Ternary alloy on the centred rectangular lattice: how to share the energy among clusters

The infinite centred rectangular lattice consists of the integer points (x, y) with x + y even, with metric R² = x² + 2y². Each site holds an atom X, Y or Z. An X or Y has the energy −μ, and a pair of them has V, labelled by its symmetry class and species. Z has no energy.

class | R² | example | pairs per site
1 | 3 | (0,0) to (1,1) | 2

Bound the ground-state energy per site, E₀, for (V₁_XX, V₁_YY, V₁_XY, μ_X, μ_Y) = (3, 1, 1, 3, 2), (3, 1, 2, 1, 1) and (5, 1, −1, 1, 3).

With θ and P the fractions of sites and of ordered pairs that hold those species, the energy per site is E = 2V₁_XX P₁_XX + 2V₁_YY P₁_YY + 4V₁_XY P₁_XY − μ_X θ_X − μ_Y θ_Y. If a cluster's energy ε averages to E over its symmetry images, then E₀ ≥ min ε. Equal shares divide each coefficient by the number of such terms in the cluster. Optimized shares, from a linear program, move weight between terms that are congruent under the lattice's symmetries. Consistent marginals also allow differences of congruent products that are not in H, which average to zero too. Every bound is checked exactly on all states. The clusters need not be nested, and a site's letter also stands for its value.

sites | cluster | terms in θ_X, θ_Y, P₁_XX, P₁_YY, P₁_XY | states up to symmetry
2 | a (0,0), b (1,1) | 2, 2, 1, 1, 2 | 6
4 | a (1,−1), b (0,0), c (2,0), d (1,1) | 4, 4, 4, 4, 8 | 36
5 | a (0,0), b (2,0), c (1,1), d (0,2), e (2,2) | 5, 5, 4, 4, 8 | 81
7 | a (1,−1), b (0,0), c (2,0), d (1,1), e (0,2), f (2,2), g (1,3) | 7, 7, 8, 8, 16 | 648

The 2-site cluster can be checked by hand. The table below lists its states up to symmetry, with their sums of the terms in θ_X, θ_Y, P₁_XX, P₁_YY, P₁_XY, and their energies.
For (3, 1, 1, 3, 2), equal shares for (θ_X, θ_Y, P₁_XX, P₁_YY, P₁_XY) are (−3/2, −1, 6, 2, 2), which gives ε₁ ≥ −3/2.
For (3, 1, 2, 1, 1), equal shares are (−1/2, −1/2, 6, 2, 4), which gives ε₂ ≥ −1/2.
For (5, 1, −1, 1, 3), equal shares are (−1/2, −3/2, 10, 2, −2), which gives ε₃ ≥ −4.

ab | sums of its terms | 2ε₁ | 2ε₂ | 2ε₃
ZZ | 0, 0, 0, 0, 0 | 0 | 0 | 0
ZX | 1, 0, 0, 0, 0 | −3 | −1 | −1
ZY | 0, 1, 0, 0, 0 | −2 | −1 | −3
XX | 2, 0, 1, 0, 0 | 6 | 10 | 18
XY | 1, 1, 0, 0, 1 | −1 | 6 | −8
YY | 0, 2, 0, 1, 0 | 0 | 2 | −2

For (3, 1, 1, 3, 2), take species X where x ≡ 0 mod 2; otherwise species Z (2-site cell). Its moments (θ_X, θ_Y, P₁_XX, P₁_YY, P₁_XY) are (1/2, 0, 0, 0, 0), so E₀ ≤ −3/2. The table gives a lowest state of each cluster under equal shares, and its lower bounds. Gaps, in brackets, are relative to the ordering energy (a uniformly random configuration’s energy minus this one’s), −1/3 + 3/2 = 7/6. Consistent marginals gain nothing over optimized shares on these clusters. An entry “same” repeats the bound to its left.

sites | lowest state | equal | optimized
2 | ZX | −3/2 | same
4 | ZXXZ | −3/2 | same
5 | XXZXX | −12/5 (77%) | −3/2
7 | ZXXZXXZ | −12/7 (18%) | −3/2

So E₀ = −3/2. On 5 sites equal shares pick XXZXX, which, averaged over the cluster's symmetries, gives ⟨cˣ⟩ = 0 but ⟨aˣ⟩ = 1 (aˣ is 1 if a holds X, and otherwise 0), although these are congruent.

For (3, 1, 2, 1, 1), take the structure found for (3, 1, 1, 3, 2). Its moments are (1/2, 0, 0, 0, 0), so E₀ ≤ −1/2. Gaps, in brackets, are relative to the ordering energy, 10/9 + 1/2 = 29/18. Consistent marginals gain nothing over optimized shares on these clusters.

sites | lowest state | equal | optimized
2 | ZX | −1/2 | same
4 | ZXXZ | −1/2 | same
5 | XXZXX | −4/5 (19%) | −1/2
7 | ZXXZXXZ | −4/7 (4.4%) | −1/2

So E₀ = −1/2.

For (5, 1, −1, 1, 3), take species Y where x ≡ 0 mod 2; otherwise species X (2-site cell). Its moments are (1/2, 1/2, 0, 0, 1/2), so E₀ ≤ −4. Gaps, in brackets, are relative to the ordering energy, −4/9 + 4 = 32/9. Consistent marginals gain nothing over optimized shares on these clusters.

sites | lowest state | equal | optimized
2 | XY | −4 | same
4 | XYYX | −4 | same
5 | YYXYY | −23/5 (17%) | −4
7 | XYYXYYX | −29/7 (4.0%) | −4

So E₀ = −4. On 5 sites equal shares pick YYXYY, which gives ⟨aˣcʸ⟩ = 0 but ⟨aʸcˣ⟩ = 1.

The linear programs for the two largest clusters took 0.06 s on 5 sites and 0.2 s on 7 sites.